A particle in a floor plan of eight rectangles

A B · ·
C D · ·
E F G H

The columns are 2, 3, 2 and 1 wide, and the rows, from the top, 3, 1 and 3 high. Bound the lowest eigenvalue λ of the continuum −∇² in the lettered region, with ψ = 0 on its walls. Where is the coarse lower bound's slack?

Bounds are rounded outwards (lower ones down, upper ones up). Gaps come from the printed bounds.

Enlarging the region lowers λ, so the enclosing 8×7 box gives λ ≥ π²(1/64 + 1/49) ≥ 0.3556. Rounding it into a disc of the same area 44 also lowers it (Faber–Krahn), so λ ≥ 2.4048²π/44 ≥ 0.4129. Along a wall-to-wall chord of length ℓ, the kinetic energy is at least π²/ℓ² per unit probability. Summed over the axis-parallel chords through a point, 1/ℓ² is 1/64 + 1/49 = 113/3136 in E and F; 1/49 + 1/25 = 74/1225 in A, B, C and D; 1/64 + 1/9 = 73/576 in G and H. So λ ≥ 113π²/3136 ≥ 0.3556.

The inscribed 5×7 rectangle ABCDEF gives λ ≤ 74π²/1225 ≤ 0.5963. A better trial state mixes the normalized ground states of two rectangles, each extended by zero: u₁ on ABCDEF (5×7, level 0.5963) and u₂ on EFGH (8×3, level 1.251). Where they overlap, (∫uᵢuⱼ, ∫∇uᵢ·∇uⱼ) is (0.379, 0.136) for u₁u₂. These are rounded to the safe side, and ψ = 20u₁ + 3u₂ has ∫ψ² ≥ 454.48 and ∫|∇ψ|² ≤ 266.099, so λ ≤ 0.5856.

Hersch's method gives each shared edge its own number p, and adds p∫ψ² over that edge to the energy on one side and −p∫ψ² on the other, which changes nothing in total. Each rectangle then separates into intervals with these Robin coefficients at their ends (∞ at walls), and λ is at least the lowest rectangle's level. The table gives each interval's two coefficients and its ground state, with rounded constants and coordinates measured within the rectangle, and adds up the exact levels, each rounded down.

rectangle | x ends: ground state | y ends: ground state | level ≥
A | (∞, −0.22): sin(0.613x) | (−0.14, ∞): sin(0.415(3−y)) | 0.375 + 0.172 = 0.547
B | (0.22, ∞): sin(0.635(3−x)) | (−0.18, ∞): sin(0.374(3−y)) | 0.402 + 0.139 = 0.541
C | (∞, −0.28): sin(0.550x) | (0.11, 0.14): cos(0.495y − 0.22) | 0.302 + 0.244 = 0.546
D | (0.28, ∞): sin(0.658(3−x)) | (−0.05, 0.18): cos(0.340y + 0.15) | 0.432 + 0.115 = 0.547
E | (∞, −0.24): sin(0.593x) | (∞, −0.11): sin(0.442y) | 0.351 + 0.195 = 0.546
F | (0.24, 0.76): sin(0.487(3−x) + 0.57) | (∞, 0.05): sin(0.554y) | 0.236 + 0.306 = 0.542
G | (−0.76, 1.17): sinh(0.743(2−x) + 0.75) | (∞, ∞): sin(πy/3) | −0.552 + 1.096 = 0.544
H | (−1.17, ∞): sinh(0.726(1−x)) | (∞, ∞): sin(πy/3) | −0.528 + 1.096 = 0.568

Hence λ ≥ 0.541, set by B. Subdividing tightens this. Each row below uses the optimal p on its grid for the lower bound, and Rayleigh–Ritz with piecewise biquadratic functions for the upper one. Graded parts grow as 1:3:5:… from both ends.

parts per side | numbers p | functions | lower | upper | gap/upper | time
1 | 9 | 19 | 0.545 | 0.572 | 4.7% | 7 ms
2 equal | 50 | 101 | 0.553 | 0.566 | 2.3% | 10 ms
4 equal | 228 | 457 | 0.5587 | 0.5647 | 1.1% | 30 ms
8 equal | 968 | 1937 | 0.5616 | 0.5643 | 0.48% | 0.1 s
8 graded | 968 | 1937 | 0.5627 | 0.5641 | 0.25% | 0.1 s
16 graded | 3984 | 7969 | 0.56361 | 0.56399 | 0.067% | 0.5 s

The certificate's 0.541 closes 85% of the gap between Faber–Krahn's 0.4129 and the upper bound 0.56399.

With undivided rectangles, the best p makes all 8 levels equal, and their Lagrange multipliers act as probabilities. On the best trial state the 8 inequalities have a total slack of 0.56399 − 0.545 ≈ 0.019. The shares, uncertified, are:

rectangle | multiplier | trial probability | slack
F | 33.3% | 31.3% | 78.3%
B | 20.1% | 21.4% | 0.7%
D | 19.1% | 18.9% | 10.1%
E | 9.2% | 10.4% | 0.5%
A | 8.6% | 9.1% | 0.1%
C | 7.2% | 7.6% | 0.7%
G | 2.5% | 1.3% | 9.6%
H | <0.1% | <0.1% | <0.1%